10 repelling beads joined by 13 springs into two beads bridged by strands of 2, 2, 2, 3 and 4 springs

Classical beads a to j move in a plane. Each of the springs ab, ad, ae, ag, aj, bc, cd, ce, cf, ch, fg, hi, ij has the energy r²/2, and each of the 45 pairs of beads adds 1/r, r being their distance. Springs can cross. Enclose the lowest energy E₀.

Bounds are rounded outwards (lower ones down, upper ones up), the best c down, and energies in other dimensions up. Unless stated otherwise, gaps come from the printed bounds.

For any w > 0, 1/r ≥ m(w) − wr²/2 with m = (3/2)w^(1/3), and equality at w = 1/r³. Giving each pair a weight w leaves Σ m(w) plus a quadratic form in the positions, with the matrix Ω = L − L(w), where L is the springs' graph Laplacian and L(w) that of the weights. So Ω ⪰ 0 proves E₀ ≥ Σ m(w).

Equal weights. The degrees are 5, 2, 5, 2, 2, 2, 2, 2, 2, 2, and det(λ − L) = λ(λ − 2)²(λ³ − 10λ² + 29λ − 25)(λ⁴ − 12λ³ + 43λ² − 53λ + 20). Its lowest nonzero root, 0.7106, must cover the eigenvalue 10w of L(w), so w = 0.07106 and E₀ ≥ 27.95.

Paths. There are 13, 23, 9 pairs at graph distances D = 1, 2, 3. Try w = c/D³. By Cauchy–Schwarz a pair's r² is at most D times the sum of r² along a shortest path, so it loads each spring there by c/D², shared equally among such paths. The loads, divided by c, are
aj ch: 1 + 5/4 + (9/2)/9 = 2.75
ag cf: 1 + 5/4 + 2/9 = 2.4722
ab ad ae bc cd ce: 1 + (10/3)/4 + 1/9 = 1.9444
hi ij: 1 + 2/4 + 3/9 = 1.8333
fg: 1 + 2/4 + 2/9 = 1.7222
Loads up to 1 keep Ω ⪰ 0, so c ≈ 0.3636. The unrounded c gives m ≈ 1.0706, 0.5353, 0.3569 and E₀ ≥ 29.44. Testing Ω directly allows c = 0.4967, for 32.66.

Free weights. E is convex in the Gram matrix of the beads, so its minimum in 9 dimensions is easy to find, and its unrounded distances give the best w, here rounded down.
pairs | D | r | w | m | r in 2D
ab ad ae bc cd ce | 1 | 1.285 | 0.471 | 1.1671 | 0.88–1.73
ag cf | 1 | 1.480 | 0.308 | 1.0130 | 1.47–1.85
aj ch | 1 | 1.591 | 0.248 | 0.9424 | 1.66–1.84
fg | 1 | 1.185 | 0.6 | 1.2651 | 1.00
hi ij | 1 | 1.262 | 0.497 | 1.1882 | 1.18–1.20
ac | 2 | 1.350 | 0.406 | 1.1107 | 0.85
af cg | 2 | 1.947 | 0.135 | 0.7695 | 1.44–2.22
ai ci | 2 | 2.466 | 0.0666 | 0.6080 | 2.49–2.78
bd be de | 2 | 1.681 | 0.21 | 0.8916 | 1.19–2.43
bf bg df dg ef eg | 2 | 2.081 | 0.11 | 0.7187 | 1.21–2.96
bh bj dh dj eh ej | 2 | 2.325 | 0.0795 | 0.6450 | 1.36–2.92
fh gj | 2 | 2.719 | 0.0497 | 0.5515 | 3.04–3.50
hj | 2 | 1.939 | 0.137 | 0.7733 | 1.55
ah cj | 3 | 2.269 | 0.0855 | 0.6608 | 1.90–2.24
bi di ei | 3 | 2.841 | 0.0436 | 0.5279 | 2.52–3.55
fi gi | 3 | 3.485 | 0.0236 | 0.4303 | 4.14–4.19
fj gh | 3 | 3.113 | 0.0331 | 0.4816 | 3.27–3.71
Ω has the diagonal 2.338, 0.215, 2.338, 0.215, 0.215, 0.521, 0.521, 0.711, 0.695, 0.711, and exact elimination finds only the positive pivots 2.34, 0.1, 0.271, 0.008, 0.007, 0.286, 0.01, 0.005, 0.005. So E₀ ≥ 35.88. Weights of 14 digits (<0.01 s) give 35.90, and with the best of 150 descents in 2D,
35.90 ≤ E₀ ≤ 38.04.

Relative to the upper bound, the gap is 27% with equal weights, 23% with paths, 14% with the best c and 5.6% with free weights. The relaxed optimum spans 5 dimensions (numerically), with Σx² = 11.7, 3.49, 2.88, 1.41, 1.41 along its principal axes. The trial has Σx² = 17.4, 6.31. Of the gap, from unrounded values, 5.3% is the quadratic form Ω, and the tangents lose 94.7%, led by the rows of ab (22.8%), bf (15.6%) and bd (14.7%). The best energies found in 1D (45.28) and in 3D (36.46) obey the same bound.